Two-sided bounds on the lowest triplet M = 0⁻ level of charges −1, −1, +5/4 with masses 1, 1, ∞ in a plane

Particles 1, 2 and 3 have charges −1, −1, +5/4 and masses 1, 1, ∞, and move in a continuous plane, with 1/r potentials. The first two are identical, with spin ½. With ħ = 1,
H = p₁²/2 + p₂²/2 − 1.25/r₁ − 1.25/r₂ + 1/r₁₂,
where r₁ and r₂ are measured from particle 3.
The triplet M = 0⁻ sector has angular momentum 0, odd parity under reflection and antisymmetry in the positions of 1 and 2. It has no s orbitals, so its continuum starts at E∞ = −0.34722222…, the 2p energy of the pair (1, 3). Enclose its lowest level E₁, relative to the binding energy B₁ = E∞ − E₁.

Bounds and the final ranges are rounded outwards (lower ends down, upper ends up). Gaps, shortfalls and percentages in the text come from the printed numbers, unless stated otherwise.

Dropping the repulsion. Removing the positive term 1/r₁₂ lowers every level and leaves the hydrogenic energies −0.78125/(n₁ − ½)² − 0.78125/(n₂ − ½)², of which those with both particles above 2p lie in the continuum. So E₁ ≥ −0.6945 (2p²), E₂ ≥ −0.4723 (2p3p) and E₃ ≥ −0.4110 (2p4p). These products are antisymmetrized and coupled to M = 0⁻. The radial functions begin 2p ∝ r exp(−(5/6)r), 3p ∝ r(1 − (1/3)r) exp(−0.5r) and 4p ∝ r(1 − 0.476r + 0.0425r²) exp(−(5/14)r).

Bazley's projection. Part of the repulsion can be put back: summed over the lowest j of these states, Cauchy–Schwarz gives 1/r₁₂ ≥ Σ |m⟩(D⁻¹)ₘₙ⟨n| with Dₘₙ = ⟨m|r₁₂|n⟩. For 2p², 2p3p and 2p4p,
D ≈ [3.48, −0.986, −0.400; −0.986, 7.58, −2.11; −0.400, −2.11, 14.6],
D⁻¹ ≈ [0.301, 0.0432, 0.0145; 0.0432, 0.144, 0.0219; 0.0145, 0.0219, 0.0721],
whose diagonal keeps 84%, 80% and 77% of their mean repulsions 0.358, 0.179 and 0.0937. Adding such a matrix, unrounded, to the j energies and diagonalizing gives the bounds below. States left out keep their energies, and are named in brackets where they set a bound.
j | up to | E₁ ≥ | E₂ ≥
1 | 2p² | −0.4723 (2p3p) | −0.4110 (2p4p)
2 | 2p3p | −0.4150 | −0.4110 (2p4p)
3 | 2p4p | −0.4150 | −0.3859 (2p5p)
4 | 2p5p | −0.4149 | −0.3731 (2p6p)
5 | 2p6p | −0.4149 | −0.3658 (2p7p)

Temple and Lehmann. Take the bound on E₂ as ρ = −0.3658. No level lies between E₁ and ρ, so (H − E₁)(H + 0.3658) ≥ 0. Any ψ with ⟨H⟩ < −0.3658 and variance σ² then gives E₁ ≥ ⟨H⟩ − σ²/(−0.3658 − ⟨H⟩). Temple's bound uses the lowest Rayleigh–Ritz function, and Lehmann's the function that maximizes the right-hand side, among
ψ = AP(Ω) exp(−0.833r₁ − 0.56r₂) + AP(Ω − 2) exp(−1.4r₁ − 1.4r₂) − (1 ↔ 2),
where A = x₁y₂ − y₁x₂, and each P(n) is any polynomial of degree n in r₁, r₂, r₁₂ (absent for n < 0). For φ = A exp(−0.833r₁ − 0.56r₂), with θᵢ the angle at particle i,
Hφ/φ ≈ −0.50374 − 0.0005/r₁ − 0.41/r₂ + 1/r₁₂,
[H, r₁₂]φ/φ ≈ −3/r₁₂ + 0.833 cos θ₁ + 0.56 cos θ₂,
so a factor 1 + (1/3)r₁₂ cancels φ's pole at r₁₂ = 0. The table gives the Ritz upper bound, that function's variance, the two lower bounds, and the gap from Lehmann to Ritz.
Ω | terms | Ritz | σ² | Temple | Lehmann | gap/B₁ | seconds
0 | 1 | −0.3827 | 0.0199 | −1.6 | −1.6 | 21 | 0.03
1 | 4 | −0.4042 | 3.66e-4 | −0.4138 | −0.4127 | 0.15 | 0.04
2 | 11 | −0.4047 | 1.18e-4 | −0.4078 | −0.4060 | 0.023 | 0.08
3 | 23 | −0.40475 | 1.21e-5 | −0.40507 | −0.40497 | 0.0038 | 0.1
5 | 69 | −0.40475658 | 2.94e-7 | −0.4047642 | −0.4047611 | 7.9e-5 | 0.4
7 | 154 | −0.404756615 | 8.88e-9 | −0.40475685 | −0.40475676 | 2.5e-6 | 2
9 | 290 | −0.4047566161 | 1.09e-9 | −0.404756645 | −0.404756633 | 2.9e-7 | 5
Interval arithmetic certifies −0.404756633 ≤ E₁ ≤ −0.4047566161, and the upper bound gives the scale B₁ ≈ 0.05753.

A certificate of 8 terms:
ψ = (1 + 0.15r₂ − 0.26r₁ + 0.23r₁₂ − 0.017r₂r₁₂ + 0.026r₁r₁₂ − 0.0028r₁₂² + 0.0023r₂³) A exp(−0.833r₁ − 0.56r₂) − (1 ↔ 2)
has ⟨H⟩ ≈ −0.40469 and σ² ≈ 5.43e-5. Subtracting 5.43e-5/0.03889 gives E₁ ≥ −0.4061, which is 0.023 B₁ short of the upper bound. Refitting without each term in turn, with unrounded coefficients, multiplies the shortfall by 60, 3.1, 12, 27, 1.4, 4.1, 1.1, 1.8.

Where the slack in E₁ is. By quadrature, each range of the larger distance holds these shares of the Ritz function's probability and variance:
max(r₁, r₂) | probability at Ω = 5 | σ² at Ω = 2 | σ² at Ω = 5
below 0.9 | 0.1% | 10.8% | 9.8%
0.9 to 2 | 3.7% | 55.3% | 27.1%
2 to 6 | 71.8% | 27.1% | 56.7%
6 to 10 | 21.6% | 4.6% | 5.3%
above 10 | 2.8% | 2.2% | 1.1%

Uncertified moments of three trial functions for E₁, where a cusp is the mean logarithmic slope of ψ/A at contact:
function | Ritz, Ω = 2 | Lehmann, Ω = 2 | Ritz, Ω = 9
⟨r₁⟩ = ⟨r₂⟩ | 3.543 | 3.481 | 3.560
⟨r₁₂⟩ | 5.556 | 5.437 | 5.589
⟨1/r₁₂⟩ | 0.2213 | 0.2244 | 0.2208
cusp in r₁ (Kato's value: −5/6) | −0.8237 | −0.8327 | −0.8333
cusp in r₁₂ (Kato's value: 1/3) | 0.261 | 0.287 | 0.333

Lehmann's bound on E₁ at Ω = 5, with other proved values of ρ, each rounded down, and its shortfall from the upper bound −0.4047566161:
level that ρ bounds, and how | ρ | E₁ ≥ | shortfall/B₁
E₂, Bazley, j = 3 | −0.3859 | −0.4047660 | 1.6e-4
E₂, as above | −0.3658 | −0.4047611 | 7.8e-5
Taking E∞ for ρ, as if no level lay between, would return −0.362, which exceeds the upper bound and is false.

Bazley's slack. At j = 5, with an eigenvector of about 0.897 2p² − 0.439 2p3p − 0.048 2p4p − 0.025 2p5p + …, the bound E₁ ≥ −0.4149 falls short of the best upper bound by 0.18 B₁. By the unrounded bounds, adding the single state 3p² recovers 0.027% of the shortfall, 3d² 13% and 3p4p 0.032%. These gains needn't add, and these states together recover 13%.

What follows. Far out, the outer particle feels −0.25/r, so B = 0.03125/ν² defines an effective quantum number ν. To more places, E∞ = −0.347222222222… here. The last 3 columns show how far each lower bound falls short of the best upper one, divided by that level's scale.
k | Bₖ | ν | no repulsion | Bazley | Lehmann
1 | 0.0575343938 to 0.0575344108 | 0.736 to 0.737 | 5.0 | 0.18 | 2.9e-7